Two-mode Dicke model of 20 qubits

N = 20 qubits with Pauli matrices X, Y, Z couple to two untruncated modes through q = a + a†, q′ = b + b† and y = ΣXᵢ/√N. In units of a's quantum,
H = a†a + 2.25b†b + ΣZᵢ + 0.25qy + 0.4q′y.
Enclose the ground energy E over all spin sectors, and ⟨q²⟩.

Bounds and percentage ranges are rounded outwards (lower ends down, upper ends up), and product states' energies are rounded up. Gaps and percentage errors come from the printed numbers.

With |A|² = A†A, a†a = |a − a†|²/4 + q²/4 − 1/2, so the commuting coordinates x = (q, q′, y) have the potential xᵀKx/4, with K = [1, 0, 0.5; 0, 2.25, 0.8; 0.5, 0.8, 0]. The qubits' splitting is Δ = 2. If their total spin were an oscillator (Holstein–Primakoff), the squared frequencies would be the eigenvalues of diag(1, 2.25, 2)(K + diag(0, 0, 2)), so z³ − 10.0625z² + 25.9325z − 14.83875 = 0 and z ≈ 0.802, 2.92, 6.34. The unrounded roots estimate E as (Σ√z − 5.25)/2 − 20 ≈ −20.063953. A product state with ⟨X⟩ = 0, and each mode in its best Gaussian state, gives E ≤ −20.000000. Ritz's method on 19866 permutation-symmetric states about it gives E ≤ −20.063688, a gain of C ≈ 0.0637.

From below, subtract |A|²/4 for one operator A on each mode and each qubit, as if the ground state were a Gaussian in x.
For a: A = (a − a†) + 0.968q − 0.021q′ + 0.175y. Its commutator leaves (0.968 − 1)/2 = −0.016.
For b: A = 1.5(b − b†) − 0.032q + 1.474q′ + 0.29y. Its commutator leaves (2.211 − 2.25)/2 = −0.0195.
For a qubit: A = −icY + 1.418(X − y/√20) + (0.247q + 0.273q′ + 1.376y)/√20. Its own X has the weight 1.418 + (1.376 − 1.418)/20 = 1.4159, so c = 2/1.4159 ≈ 1.4125291 makes the commutator supply Z. In the sum over the group, Σ(X − y/√N)² = N − y² and its cross terms cancel, so the group costs 20(c² + 1.418²)/4 ≤ 20.029813.
Let W's rows be the linear forms in x that end each A. What is left of K is
K + diag(0, 0, 1.418²) − WᵀW = [0.000943, 0.000065, 0.000008; 0.000065, 0.002354, 0.000567; 0.000008, 0.000567, 0.002623].
That is positive semidefinite, with the nonzero pivots 9.4e-4, 0.0023, 0.0025, so E ≥ −0.016 − 0.0195 − 20.029813 = −20.065313.

With more digits, and with parts of W left out:
restriction | lower bound | gap/C | time
no x in the modes' A (adiabatic) | −21.626 | 25 | 10 ms
W diagonal | −20.765 | 11 | 10 ms
no q or q′ in the qubits' A | −20.144 | 1.3 | 10 ms
no y in the modes' A | −20.119 | 0.87 | 10 ms
no restriction | −20.063772 | 0.0013 | 10 ms
The oscillator estimate is too low by 0.28% to 0.42% of C.

Re-optimized squares give H + 0.01q² ≥ −20.053185 and H − 0.01q² ≥ −20.074607. Subtracting E ≤ −20.063688 and dividing shows 1.0503 ≤ ⟨q²⟩ ≤ 1.0919 in the ground state, where a's vacuum has 1.

With one thing changed, and C taken afresh in each row:
change | product state's ⟨X⟩ | its energy | oscillator estimate | E | gap/C
mode–qubit couplings × 0.25 | 0 | −20.0000000 | −20.0036735 | [−20.0036735, −20.0036728] | 1.9e-4
× 0.5 | 0 | −20.0000000 | −20.0149239 | [−20.0149163, −20.0149117] | 3.1e-4
× 0.75 | 0 | −20.000000 | −20.034507 | [−20.034459, −20.034437] | 6.4e-4
× 1.5 | 0 | −20.00000 | −20.16770 | [−20.16592, −20.16492] | 0.0061
× 2 | 0.353 | −20.044 | unstable | [−20.476, −20.431] | 0.12
each N × 4 | 0 | −80.000000 | −80.063953 | [−80.063909, −80.063886] | 3.6e-4
each N × 20 | 0 | −400.0000000 | −400.0639533 | [−400.0639455, −400.0639399] | 8.8e-5